Diffusion coefficient of a two-lane exclusion process

Each site of an infinite chain is a rung, with no particle (0), one in the upper (U) or lower (L) lane, or both (2). Strings of adjacent sites change at these rates:
U0 ⇌ 0U: 1 both ways
UL ⇌ 02: 1/2 both ways
20 ⇌ LU: 1/2 both ways
2L ⇌ L2: 1/4 both ways
U ⇌ L: 2 forward, 1 back
In equilibrium the sites are independent, and 0, U, L, 2 have probabilities 1/6, 1/6, 1/3, 1/3. Particles are conserved, so there is no gap: if nothing else is conserved, hydrodynamics predicts that a wave of small wave number k relaxes at the rate Dk². Bound the Green–Kubo coefficient D.

Bounds are rounded outwards (lower ones down, upper ones up). Percentages come from the printed bounds, and the one after “at least” is rounded down.

The density is 7/6, and the particle number's variance per site is χ = 17/36. By the Varadhan–Spohn formula, Dχ is the infimum of ΣPc(d + δG)². The sum is over the forward moves, of probability P, rate c and particle displacement d, and δG is the change in any weighted count G of local patterns. G = 0 gives Dχ ≤ (1/36) + (1/18)(1/2) + (1/18)(1/2) + (1/9)(1/4) = 1/9, so D ≤ 4/17.

Upper bounds. Let N count a pattern, with * for any site. Scaling one count optimally removes b²/A, where b = ΣPc·d·δG and A = ΣPc·δG². For G = N(2U) − N(U2), the flux Pc splits by (d, δG), apart from (0, 0), as (0, −1): 2/27, (0, 1): 2/27, (1, −2): 1/324, (1, −1): 1/36, (1, 0): 85/1296, (1, 1): 1/72, (1, 2): 1/1296. The distinct gains from a pattern of up to 2 sites that contains no 0, alone or less its mirror image:
G | b | A | D ≤
N(U2) | 1/108 | 11/81 | 0.2340
N(L2) | −1/108 | 47/324 | 0.2341
N(2U) − N(U2) | −1/54 | 133/648 | 0.2318
N(2L) − N(L2) | 1/54 | 17/81 | 0.2319
Together, N(2U) − N(U2), N(LU) − N(UL) and N(2L) − N(L2) have A = [[133,−87,−112], [−87,153,96], [−112,96,136]]/648 and b = (−1/54, 0, 1/54). The weights −A⁻¹b = (13/179, 19/179, −37/358) remove b·A⁻¹b, and give D ≤ 0.2284.

Lower bounds. Take other reversible rates a, of either sign, on the same moves, such that forward minus backward rates in a window equal h(window less its last site) − h(window less its first). Then ΣPa·δG = 0 for every G, and Cauchy–Schwarz gives Dχ ≥ (ΣPad)²/Σ(Pa²/c).
With each rule padded to 2 sites (an odd extra site goes on the right), take a = 1 for U0→0U, 1 for UL→02, 1 for 20→LU, 1 for 2L→L2, and otherwise 0. Then h = [U] + [2], where brackets test a pattern. So Dχ ≥ (1/4)²/(25/36), and D ≥ 81/425.
With each rule padded to 3 sites (an odd extra site goes on the right), take a = 13 for U00→0U0, 13 for U0U→0UU, 13 for U0L→0UL, 13 for U02→0U2, 7 for UL0→020, 7 for ULU→02U, 7 for ULL→02L, 7 for UL2→022, 7 for 200→LU0, 7 for 20U→LUU, 7 for 20L→LUL, 7 for 202→LU2, 4 for 2L0→L20, 4 for 2LU→L2U, 4 for 2LL→L2L, 4 for 2L2→L22, 4 for 0UU→0LU, 4 for 0UL→0LL, 6 for 0U2→0L2, −4 for UU0→UL0, 2 for UU2→UL2, −4 for LU0→LL0, 2 for LU2→LL2, −6 for 2U0→2L0, −2 for 2UU→2LU, −2 for 2UL→2LL, and otherwise 0. Then h = 13[U*] − 4[UU] − 4[UL] − 6[U2] + 2[LU] + 2[LL] + 3[L2] + 7[2*]. So Dχ ≥ (19/12)²/(841/36), and D ≥ 0.2272.

Optimizing over all patterns, or all such rates, within a window:
sites | independent choices of a | D ≥ | D ≤ | seconds
2 | 1 | 0.1905 | 0.22840 | <0.01
3 | 3 | 0.2272 | 0.228271 | 0.05
4 | 15 | 0.22767 | 0.228268 | 0.9
5 | 59 | 0.228245 | – | 1

So 0.228245 ≤ D ≤ 0.228268, a width of 0.010% of the upper bound. The uncorrelated estimate G = 0 is too high by at least 3.0%. With the same rates at other densities (a on 4 sites, G on 3):
density | bound from G = 0 | D ≥ | D ≤
31/110 | 0.3116 | 0.3050 | 0.3060
13/20 | 0.2808 | 0.2711 | 0.2722
45/28 | 0.1976 | 0.1940 | 0.1943
351/190 | 0.1783 | 0.1769 | 0.1771